A Delsarte–Yudin test of the mirrors of the reflection group G(3, 3, 6) as a ground state of 1/(r² + 1) on ℂP⁵

N = 45 pure states of a system with 6 levels act as classical particles. Unit vectors x and y have the distance r = √(1 − |⟨x,y⟩|²). The energy E sums 1/(r² + 1) over all 990 pairs, and E₀ is its minimum. The candidate is the states (|i⟩ − ω|j⟩)/√2 with i < j and ω³ = 1.

Bounds are rounded outwards (lower ones down, upper ones up). Unlike other decimals, differences from a bound (also as percentages) use its printed value.

On the same two levels, the other phases give |1 + ω|²/4 = 1/4, 1/4. The 24 states that share one level give 1/4, and the rest are orthogonal.

With t = |⟨x,y⟩|², a pair has f(t) = 1/(2 − t). The zonal polynomials of ℂP⁵ are P₁ = (6t − 1)/5, P₂ = (28t² − 14t + 1)/15, P₃ = (120t³ − 108t² + 24t − 1)/35, … Decimals are calculated from unrounded values, and then rounded.
t | partners n | f | P₁ | P₂ | P₃
0 | 18 | 1/2 | −1/5 | 1/15 | −1/35
1/4 | 26 | 4/7 | 1/10 | −1/20 | 1/280
So E/N = ½ Σ n f = 167/14. The candidate's structure factors S_k = 1 + Σ n P_k are S₁ = 0, S₂ = 9/10, S₃ = 81/140, so it's a 1-design. Any configuration's S_k are sums of squares, and for h = Σ c_k P_k,
2E/N = 45c₀ − h(1) + Σ n (f − h) + Σ_(k≥1) c_k S_k.
A bound needs h ≤ f and c₁, c₂, … ≥ 0.

Interpolating f at its own 0, 1/4, 1/4 gives Newton coefficients 1/2, 2/7, 8/49, and h = 1129/2058 + (40/147) P₁ + (30/343) P₂. It proves E₀/N ≥ 11.8892, and misses the candidate by (c₂S₂)/2 ≈ 0.0394.

In an ideal 2-design, the 44 partners would have Σt = 13/2, Σt² = 8/7. Radau quadrature puts them at 0 and the root of 91t − 16, with weights 7.03, 36.97. The divided differences of f at 0, 16/91, 16/91 are
order 0: 1/2, 91/166, 91/166
order 1: 91/332, 8281/27556
order 2: 8281/55112
Newton's products expand as
t = 1/6 + (5/6) P₁
t(t − 16/91) = 5/273 + (295/1092) P₁ + (15/28) P₂
So h = 22669/41334 + (177905/661344) P₁ + (17745/220448) P₂. The slack f − h = (8281/55112)t(t − 16/91)²/(2 − t) is nonnegative on [0, 1). Hence E₀/N ≥ (45c₀ − h(1))/2 = (45 × 22669/41334 − 49487/55112)/2, and
11.8908 ≤ E₀/N ≤ 11.9286.

These bounds differ by 0.0378, which is 25% of the 0.151 saved over random positions. Of the slack, 4.1% comes from t = 1/4 and 95.9% from S₂. The candidate is not a ground state: numerical descent reaches a verified E/N ≤ 11.8915, which is below the candidate's E/N by 0.0371, or 98% of the gap. So 11.8908 ≤ E₀/N ≤ 11.8915.

Lower degrees give 11.877 (degree 1, contacts at 0.148).